An electron in a hexagonal nanocrystal with 14 facets

In nm, the crystal is cut out by z ≥ −6, z ≤ 5, x − z ≤ 8 and 2x − z ≤ 11, with their images under rotations by 60° about z. Bound the lowest eigenvalue λ of the continuum −∇² with hard walls, and the confinement energy 38.1λ/m meV for an effective mass of m = 0.1 electron masses.

Bounds are rounded outwards (lower ones down, upper ones up). Gaps, percentages and energies in meV come from the printed bounds.

facet | copies | corners | area | distance from (0, 0, 0) | copies×area/distance
z = −6 | 1 | (−2, −2√3/3, −6), (0, −4√3/3, −6), (2, −2√3/3, −6), (2, 2√3/3, −6), (0, 4√3/3, −6), (−2, 2√3/3, −6) | 8√3 | 6 | 4√3/3
z = 5 | 1 | (−8, −8√3/3, 5), (0, −16√3/3, 5), (8, −8√3/3, 5), (8, 8√3/3, 5), (0, 16√3/3, 5), (−8, 8√3/3, 5) | 128√3 | 5 | 128√3/5
x − z = 8 | 6 | (2, −2√3/3, −6), (2, 2√3/3, −6), (3, √3, −5), (3, −√3, −5) | 5√6/3 | 4√2 | 5√3/2
2x − z = 11 | 6 | (3, −√3, −5), (3, √3, −5), (8, 8√3/3, 5), (8, −8√3/3, 5) | 55√15/3 | 11√5/5 | 50√3

The volume is 16√3 + 640√3/3 + 80√3/3 + 1210√3/3 = 1978√3/3, and a ball of that volume has a lower level (Faber–Krahn), so λ ≥ 0.2347. A trial state that is constant on scaled copies of the surface gives λ ≤ π²Σ(area/distance)/(3×volume) ≈ π²×137.58/(3×1142.0), at most 0.3964.

The section at height z has the area S = 128√3 + 32√3 z + 2√3 z² for −6 ≤ z ≤ −5 and 121√3/2 + 11√3 z + √3 z²/2 for −5 ≤ z ≤ 5. By Faber–Krahn in the plane it costs at least V = (2.4048255…)²π/S, so the lowest level of −f″ + Vf is a lower bound. With each slab's least V, integrate −f″ + Vf = 0.262f downwards from f(5) = 0:

down to z | largest S | V ≥ | −f′/f
4.5 | 221.7 | 0.0819 | 1.97
4 | 208.1 | 0.0873 | 0.941
3.5 | 194.9 | 0.0932 | 0.579
3 | 182.1 | 0.0997 | 0.384
2.5 | 169.7 | 0.107 | 0.256
2 | 157.8 | 0.115 | 0.161
1.5 | 146.4 | 0.124 | 0.084
1 | 135.3 | 0.134 | 0.018
0.5 | 124.7 | 0.145 | −0.040
0 | 114.5 | 0.158 | −0.095
−0.5 | 104.8 | 0.173 | −0.146
−1 | 95.48 | 0.190 | −0.197
−1.5 | 86.60 | 0.209 | −0.248
−2 | 78.16 | 0.232 | −0.301
−2.5 | 70.148 | 0.259 | −0.356
−3 | 62.57 | 0.290 | −0.416
−3.5 | 55.43 | 0.327 | −0.484
−4 | 48.71 | 0.372 | −0.564
−4.5 | 42.44 | 0.428 | −0.668
−5 | 36.59 | 0.496 | −0.823
−5.5 | 31.18 | 0.582 | −1.11
−6 | 21.65 | 0.839 | −1.79

With no node, λ ≥ 0.262. Among states even under x → −x and y → −y, Liu's Crouzeix–Raviart bound (8965 faces) puts the first two levels above 0.264 and 0.491. Given the second, Lehmann–Goerisch turns each Ritz upper bound into a lower one, here with polynomials on 62 tetrahedra:

degree | functions | lower | upper | gap/upper | time
2 | 63 | 0.281 | 0.296 | 5.1% | 20 ms
3 | 233 | 0.28903 | 0.28979 | 0.26% | 40 ms
4 | 578 | 0.28942 | 0.28953 | 0.038% | 90 ms
6 | 2041 | 0.289477 | 0.289491 | 0.0048% | 0.4 s

With 0.289477 ≤ λ ≤ 0.289491, the energy is 110.290 to 110.297 meV, of which Faber–Krahn proves 81% and the slices 91%. The lowest level that is odd under x → −x lies in [0.54492, 0.54537], by the same method, so it is 97.31 to 97.50 meV higher.